Ground state of a quantum tree with six Dirichlet ends

The wires are AB, AC, BD, BE, EF, EG, GH, GI, HJ, AO, BO, EO, FO, FO, HO of length 1. On each, the Hamiltonian is −d²/dx². At an end marked O, ψ = 0. At the vertices A to J, ψ is continuous and its outgoing slopes add up to zero. Bound the lowest level λ₁.

Bounds are rounded outwards (lower ones down, upper ones up), and the tabulated energies are rounded up. Gaps come from the printed bounds.

The total length is 15, and cutting AC, BD, GI or HJ would isolate a part from O, so rearrangement onto an interval with one free end gives λ₁ ≥ π²/900 ≥ 0.0109.

The torsion function w solves −w″ = 1. Its vertex values, named after the vertices, obey Σ(own − neighbour's)/ℓ = Σℓ/2, summed over a vertex's wires, of lengths ℓ:

6A − 2B − 2C = 3
−A + 4B − D − E = 2
−2A + 2C = 1
−2B + 2D = 1
−B + 4E − F − G = 2
−2E + 6F = 3
−2E + 6G − 2H − 2I = 3
−2G + 6H − 2J = 3
−2G + 2I = 1
−2H + 2J = 1

So (A, B, C, D, E, F, G, H, I, J) = (168, 180, 207, 219, 177, 98, 274, 215, 313, 254)/78.

wire | ℓ | w, with x from the first end | maximum | ∫w | ∫w²
AB | 1 | 28/13 + 17x/26 − x²/2 | 2.368 at x = 17/26 | 2.3141 | 5.3584
AC | 1 | 28/13 + x − x²/2 | 69/26 at C | 97/39 | 6.2083
BD | 1 | 30/13 + x − x²/2 | 73/26 at D | 103/39 | 6.9972
BE | 1 | 30/13 + 6x/13 − x²/2 | 2.414 at x = 6/13 | 2.3718 | 5.6269
EF | 1 | 59/26 − 20x/39 − x²/2 | 59/26 at E | 24/13 | 3.4952
EG | 1 | 59/26 + 68x/39 − x²/2 | 137/39 at G | 116/39 | 8.9771
GH | 1 | 137/39 − 10x/39 − x²/2 | 137/39 at G | 3.2179 | 10.4043
GI | 1 | 137/39 + x − x²/2 | 4.0128 at I | 50/13 | 14.8151
HJ | 1 | 215/78 + x − x²/2 | 127/39 at J | 3.0897 | 9.5687
AO | 1 | 28/13 − 43x/26 − x²/2 | 28/13 at A | 1.1603 | 1.7342
BO | 1 | 30/13 − 47x/26 − x²/2 | 30/13 at B | 1.2372 | 1.9758
EO | 1 | 59/26 − 23x/13 − x²/2 | 59/26 at E | 1.2179 | 1.9139
FO | 1 | 49/39 − 59x/78 − x²/2 | 49/39 at F | 0.7115 | 0.6392
FO | 1 | 49/39 − 59x/78 − x²/2 | 49/39 at F | 0.7115 | 0.6392
HO | 1 | 215/78 − 88x/39 − x²/2 | 2.756 at H | 19/13 | 2.7706

For a positive function, the least value of −w″/w is a lower bound (Barta), so λ₁ ≥ 1/max w ≥ 0.2492. As a trial state, w gives λ₁ ≤ ∫w/∫w² ≈ 31.288/81.124, at most 0.3857.

Grounding one more vertex (ψ = 0 there) gives a lowest level of at most λ₂. The new torsion function peaks at 23/6 for A, 7/2 for B, 55/14 for C, 145/38 for D, 5/2 for E, 41/11 for F, 2.439 for G, 2.608 for H, 2.584 for I and 3.215 for J. With G grounded it has A = 95/49, B = 92/49, C = 239/98, D = 233/98, E = 117/98, F = 44/49, H = 1, I = 1/2, J = 3/2 and peaks at C, so Barta gives λ₂ ≥ 0.410.

With more digits, the energy of w is 31.2885/81.1242 ≈ 0.385686, and its variance is 15/81.1242 − 0.385686² ≈ 0.03615. Temple's bound is 0.385686 − 0.03615/(0.41 − 0.385686), which leaves nothing. Each further step solves −v″ = w and replaces w by v. The table gives its energy and variance, and Temple's bound both with λ₂ ≥ 0.41 and with λ₂ ≥ 0.583, which an exact count of levels proves.

step | upper | variance | lower, with 0.41 | with 0.583 | smaller gap/upper | time so far
1 | 0.3857 | 0.03615 | no bound | 0.2024 | 48% | <1 ms
2 | 0.36741 | 0.001847 | 0.3240 | 0.3588 | 2.3% | 2 ms
3 | 0.36324 | 0.00056 | 0.3512 | 0.3606 | 0.73% | 4 ms
4 | 0.361724 | 0.0002093 | 0.35738 | 0.36077 | 0.26% | 6 ms

With the bound on λ₂ at 1.61 times the last energy, this converges slowly. On a wire of length ℓ, a solution of energy k² is fixed by its end values, which allows an exact count. The number of levels below k² is Σ⌊kℓ/π⌋ plus the number of negative Gaussian pivots of the vertex matrix with diagonal Σ cot kℓ and off-diagonals −1/sin kℓ.

Here every kℓ is below π, so only the pivots count.

k | pivots, A to J | count
0.6006 | 4.38, 5.12, 0.645, 0.754, 4.47, 3.68, 3.55, 3.50, 0.354, 0.00054 | 0
0.6007 | 4.38, 5.12, 0.645, 0.754, 4.47, 3.68, 3.55, 3.50, 0.354, −0.00048 | 1

The count alone gives 0.36072 ≤ λ₁ ≤ 0.36085. The iteration's best lower bound is sharper, so in all 0.36077 ≤ λ₁ ≤ 0.36085.